The low levels of an electron and 5 charges in a centred tetrahedron

Centre 1 (charge 8) is at the origin; centres 2–5 (charge −0.5) are 2.5 from the origin along (1,1,1), (1,−1,−1), (−1,1,−1) and (−1,−1,1). They are held fixed. An electron in ℝ³, at distances r₁, …, r₅ from them, has H = −½Δ − 8/r₁ + 0.5/r₂ + 0.5/r₃ + 0.5/r₄ + 0.5/r₅ in atomic units. Which levels lie below −2, and in what order?

Bounds are rounded outwards (lower ones down, upper ones up). Gaps come from the printed bounds.

The point group Td makes the sites within {2–5} equivalent. Its 5 symmetry sectors are named here by a function that belongs to each, about the centroid, (s) being the invariant one; (x²−y²) is 2-fold, and (x,y,z) and (z(x²−y²)) are 3-fold. The second level of (s) is called 2(s). One s orbital on each of the 5 sites spans 2×(s) and (x,y,z), and the 15 p orbitals span (s), 3×(x,y,z), (x²−y²) and (z(x²−y²)).

Charge 8 alone has shells at −32, −8 and −32/9, and the others add 0.800 at its site. First-order perturbation theory within each shell is uncertified, and its states, described in brackets, needn't resemble the true ones. Matched to each sector's levels by rank, it puts 1(s) (1s) near −31.20, 2(s) (2s) near −7.200, 1(x,y,z) (2p) near −7.200, 2(x,y,z) (mostly 3p) near −2.790, 1(x²−y²) (3d) near −2.769, 3(s) (3s) near −2.763 and 3(x,y,z) (mostly 3d) near −2.719.

By Birman–Schwinger, the levels below −(2)²/2 are as many as the eigenvalues above 2 of Σ ZᵢPᵢₙ/n, where Zᵢ is site i's charge and Pᵢₙ projects on its shell n of Sturmians (hydrogen orbitals with exponent 2) in the inner product of −½Δ + 2. Past shell N, 0 ≤ 1/n ≤ 1/(N+1). The count is largest with 1/(N+1) for the charge 8 and 0 for the negative ones, and smallest the other way round. The larger count is finite once 8/(N+1) < 2, from N = 4 on. Interval arithmetic gives these numbers of levels in each sector, and of states in all:
N | (s) | (x,y,z) | (x²−y²) | others | states | time
2 | ≥2 | ≥1 | ≥0 | ≥0 | ≥5 | 10 ms
3 | ≥3 | ≥3 | ≥1 | ≥0 | ≥14 | 10 ms
4 | 3 | 3 | 1 | 0 | 14 | 30 ms
So exactly 14 states, not counting spin, lie below −2.

Moving the exponent from 2 until a count changes encloses each level E.
level | N=4 (0.1 s) | N=8 (0.4 s) | N=13 (4.1 s) | functions | last gap/(−E)
1(s) | [−32.1, −28.8] | [−32.0, −30.2] | [−31.73, −30.81] | 246 | 3%
2(s) | [−7.93, −6.43] | [−7.35, −6.87] | [−7.33, −7.03] | 246 | 4%
3(s) | [−3.18, −2.36] | [−2.86, −2.59] | [−2.81, −2.67] | 246 | 5%
1(x,y,z) | [−7.98, −6.46] | [−7.63, −7.01] | [−7.34, −7.14] | 579 | 3%
2(x,y,z) | [−3.38, −2.46] | [−2.97, −2.71] | [−2.88, −2.76] | 579 | 4%
3(x,y,z) | [−3.21, −2.35] | [−2.91, −2.60] | [−2.780, −2.689] | 579 | 3%
1(x²−y²) | [−3.37, −2.47] | [−2.97, −2.72] | [−2.809, −2.760] | 337 | 2%
Of 15 pairs of levels in different sectors, these columns order 9, 9 and 9. N = 13 proves 1(s) < (1(x,y,z), 2(s), overlapping) < (2(x,y,z), 3(s), 1(x²−y²), 3(x,y,z), not fully ordered).

The counts are also what Lehmann's method needs. If (H−λ)(H+2) is negative on the span of m independent trial functions of a sector, the top m of its counted levels lie above λ. With Ritz's upper bounds, even-tempered s, p, d and f Gaussians of that symmetry give
1(s) in [−31.2014, −31.1999], 2(s) in [−7.2015, −7.1998] and 3(s) in [−2.7750, −2.7694] (104 functions, 10 s);
1(x,y,z) in [−7.20063, −7.19991], 2(x,y,z) in [−2.7954, −2.7915] and 3(x,y,z) in [−2.7282, −2.7239] (135 functions, 22 s);
1(x²−y²) in [−2.7742, −2.7700] (50 functions, 10 s).
Taking the better of each pair of bounds, 1(s) < (2(s), 1(x,y,z), overlapping) < 2(x,y,z) < (3(s), 1(x²−y²), overlapping) < 3(x,y,z).

Among the pairs of levels in different sectors that the first-order estimate orders, these bounds confirm 13 and reverse none.

With all lengths times 1.5, N = 13 gives 1(s) in [−32.0, −30.8], 2(s) in [−7.56, −7.26], 1(x,y,z) in [−7.71, −7.35], 2(x,y,z) in [−3.13, −2.99], 3(s) in [−3.07, −2.91], 1(x²−y²) in [−3.12, −2.99] and 3(x,y,z) in [−3.12, −2.93]. These enclosures don't show that any pair changes order.